One electron on the bare nuclei of C₃H₆NP (SMILES CC(P)C#N)

The 11 nuclei of C₃H₆NP are fixed by this idealized Z-matrix, in bohr and degrees:
C1
C2 C1 2.9
P3 C2 3.5 C1 111
C4 C2 2.8 C1 111 P3 −120
N5 C4 2.2 C2 180
H6 C1 2.05 C2 111 P3 180
H7 C1 2.05 C2 112 P3 60
H8 C1 2.05 C2 111 P3 −60
H9 C2 2.05 C1 109 H6 −60
H10 P3 2.7 C2 97 C1 −75
H11 P3 2.7 C2 97 C1 −170
One nonrelativistic electron in ℝ³ has H = −½Δ − Σ Zᵢ/rᵢ in atomic units. We enclose the deepest levels of this ion, C₃H₆NP⁴⁵⁺.

Bounds are rounded outwards (lower ones down, upper ones up). Percentages come from the printed numbers.

Near a nucleus Z, the other 10 attract by Φ + U₁ + U₂ + …, where the multipole Uₗ has the angular mean square (Mₗrˡ)²/(2l+1), so M₁ is the field. Its 1s level should be near e = −Z²/2 − Φ. Distances are shown rounded, but all sums use them unrounded.
P3: Φ = 6/5.29 + 6/3.5 + 6/5.11 + 7/6.93 + 1/7.12 + 1/5.68 + 1/5.66 + 1/4.59 + 2×1/2.7 ≈ 6.485, so e ≈ −118.985. The fields, 0.49 from C2, 0.23 from C4, 0.21 from C1, 0.15 from N5 and 6 more, combine to M₁ = 1.10; M₂ = 0.164 and M₃ = 0.057.

Cutting space into disjoint balls and their exterior, with Neumann conditions, lowers every level. For a nucleus alone in a ball of radius d, the slopes of hydrogen's regular s and p solutions at Zd give floors, in units of Z²: P (d = 1) has its first two levels above −0.501×225 and −0.126×225; N (d = 0.7) has no level under −0.508×49; C (d = 0.7) has no level under −0.522×36; H (d = 0.6) has no level under −2.557. In P3's ball the others attract by at most Σ Z/(distance − 1) ≈ 6/4.29 + 6/2.5 + 6/4.11 + 7/5.93 + 1/6.12 + 1/4.68 + 1/4.66 + 1/3.59 + 2×1/1.7, which rounds up to 8.5. The exterior's potential is harmonic, so it is lowest on some ball's surface. For each ball, here are that attraction, the floors under its first two levels, and the floor under the potential on its surface.
ball | others | first | second | surface
C1 | 11.6 | −30.4 | – | −20.2
C2 | 14.7 | −33.5 | – | −23.3
P3 | 8.5 | −121.3 | −36.9 | −23.5
C4 | 13.8 | −32.6 | – | −22.4
N5 | 9.9 | −34.8 | – | −19.9
H9 (the worst H) | 13.8 | −16.4 | – | −15.5
So at most one level lies under ρ = −36.9, set by P3's second level, and the ground energy is at least −121.3, against −1058 for the united atom. The balls tried give no ρ a full hartree above the 1s levels of C and N, so those aren't enclosed.

With that count, Temple's lower bound lies about σ²/(−36.9 − e) under the energy of a trial function with variance σ². A plain 1s has σ² ≈ M₁²/Z² + 9M₂²/2Z⁴ + 45M₃²/Z⁶. The factor 1 + Σ Uₗ(1/(lZ²) + r/((l+1)Z)), over l ≤ L, cancels those multipoles and gains about 9M₁²/4Z⁴ + 15M₂²/2Z⁶ + 525M₃²/8Z⁸.
P3: σ² ≈ 1.10²/225 + 0.164²/11250 + 0.057²/253125 ≈ 0.0054, and with every remainder bounded it is at most 0.0054, costing 0.0054/82.1 = 6.6×10⁻⁵. Polarizing gains 5.4×10⁻⁵ + 1.8×10⁻⁸ + 8.3×10⁻¹¹, and leaves σ² ≤ 2.8×10⁻⁶, 3.5×10⁻⁸, 2.1×10⁻⁸ for L = 1, 2, 3.

Temple's and Ritz's bounds take 0.1 s of interval arithmetic. The table has the level's enclosure without polarization, its widths before rounding as L grows, and the best enclosure.
level | near | L=0 | widths at L=1, 2, 3 | best | width/Φ
1 | P3 | [−118.985470, −118.985403] | 3×10⁻⁸, 4×10⁻¹⁰, 2×10⁻¹⁰ | [−118.985457609, −118.985457607] | 3×10⁻⁸%

To more digits P3's e is in [−118.9854040, −118.9854039], so level 1 lies between 5.36×10⁻⁵ and 5.38×10⁻⁵ below it. The balls' −121.3 was 1.9% too low.